Casimir bounds for V₅ as a fan of 3 triangles

Sites 1, 3, 5 are V³⁺ (s = 1); sites 2, 4 are V⁴⁺ (s = 1/2). H = Σ J Sᵢ·Sⱼ over 7 bonds (model values, cm⁻¹):
J = 20 on 1–2, 2–3, 2–5, 3–4, 4–5
J = −10 on 1–5, 3–5
Bound E₀, the lowest of its 108 energies, by splitting H into solvable pieces.

Bounds are rounded outwards (lower ones down, upper ones up). Gaps, the slack and its shares come from the printed numbers.

If H is a sum of pieces, E₀ is at least the sum of their lowest eigenvalues. S(A) sums the spins on the sites A, so S(A)² = Σ s(s+1) + 2Σ Sᵢ·Sⱼ. Two such spins of sizes a and b, coupled to c (written a ⊗ b → c), have S(A)·S(B) = [c(c+1) − a(a+1) − b(b+1)]/2.

Minimizing each bond, E₀ ≥ −5×20×(1/2)×(1 + 1) − 2×10×1×1 = −120. That would need S₂·S(1,3,5) = −3×1 = −3, below its minimum −2.

A star is a site with some of its neighbours. A linear program shares the couplings among stars:
  20 S₂·S(1,3,5) ≥ −20×(1/2)×(3 + 1) = −40
  20 S₄·S(3,5) ≥ −20×(1/2)×(2 + 1) = −30
  −10 S₁·S₅ ≥ −10×1×1 = −10
  −10 S₃·S₅ ≥ −10×1×1 = −10
So E₀ ≥ −40 − 30 − 10 − 10 = −90. Triangles such as S(1,2,5)² gain nothing. Bicliques such as S(1,3)·S(2,5) gain nothing.

Any state's mean energy bounds E₀ from above. A collinear state with 2, 4 down satisfies every bond and gives −7×10 = −70. In a coupled state Sᵢ acts as gᵢS(A) (projection theorem), with g = 1 at first. Joining A to B adds the energy K times the product S(A)·S(B), where K = Σ J gᵢgⱼ over the bonds between them:
  Align S(3,5) to 2: g = 1/2, inner bonds −10×1 = −10.
  S(3,5) with S₄, 2 ⊗ 1/2 → 3/2: product (3.75 − 6 − 0.75)/2 = −1.5, K = 2×20×(1/2) = 20, energy −30; g scales by (6 − 1.5)/3.75 = 6/5 and −1/5.
  S₁ with S(3,4,5), 1 ⊗ 3/2 → 5/2: product (8.75 − 2 − 3.75)/2 = 1.5, K = −10×(3/5) = −6, energy −9; g scales by (2 + 1.5)/8.75 = 2/5 and 3/5.
  S(1,3,4,5) with S₂, 5/2 ⊗ 1/2 → 2: product (6 − 8.75 − 0.75)/2 = −1.75, K = 20×(2/5) + 2×20×(9/25) = 22.4, energy −39.2.
So E₀ ≤ −10 − 30 − 9 − 39.2 = −88.2, with S = 2.

method | certified E₀ | relative gap to −88.881
7 bonds | ≥ −120.000 | 35%
+ 21 stars | ≥ −90.000 | 1.3%
+ 3 triangles | ≥ −90.000 | 1.3%
+ 2 bicliques | ≥ −90.000 | 1.3%
+ mixtures of S(A)², S(B)², S(A)·S(B) (<0.1 s) | ≥ −90.000 | 1.3%
SDP, ⟨O†O⟩ ≥ 0 for O linear in the spins (10 moments, <0.1 s) | ≥ −162.475 | 83%
SDP, O quadratic (46 moments, <0.1 s) | ≥ −88.901 | 0.023%
collinear | ≤ −70.000 | 21%
coupled | ≤ −88.200 | 0.77%
diagonalization (blocks ≤ 9, <0.1 s) | −88.882 to −88.881 | 0

Uncertified ⟨Sᵢ·Sⱼ⟩ in the ground state (coupled state in brackets): −0.668 (−0.700) on 1–2, 0.959 (0.900) on 1–5, −0.657 (−0.630) on 2–3, −0.660 (−0.630) on 2–5, −0.763 (−0.750) on 3–4, 0.999 (1.000) on 3–5, −0.718 (−0.750) on 4–5. The last split's slack, −88.881 + 90 = 1.119, divides among its pieces by how far their means in that state (from unrounded correlations) exceed their minima:
piece | mean | minimum | share
−10 S₁·S₅ | −9.595 | −10 | 36%
20 S₄·S(3,5) | −29.62 | −30 | 34%
20 S₂·S(1,3,5) | −39.677 | −40 | 29%
−10 S₃·S₅ | −9.9912 | −10 | 1%

Diagonalization finds S = 2 for the ground state. It puts other total spins, led by 1, above −66.557, so at least 22.324 cm⁻¹ higher.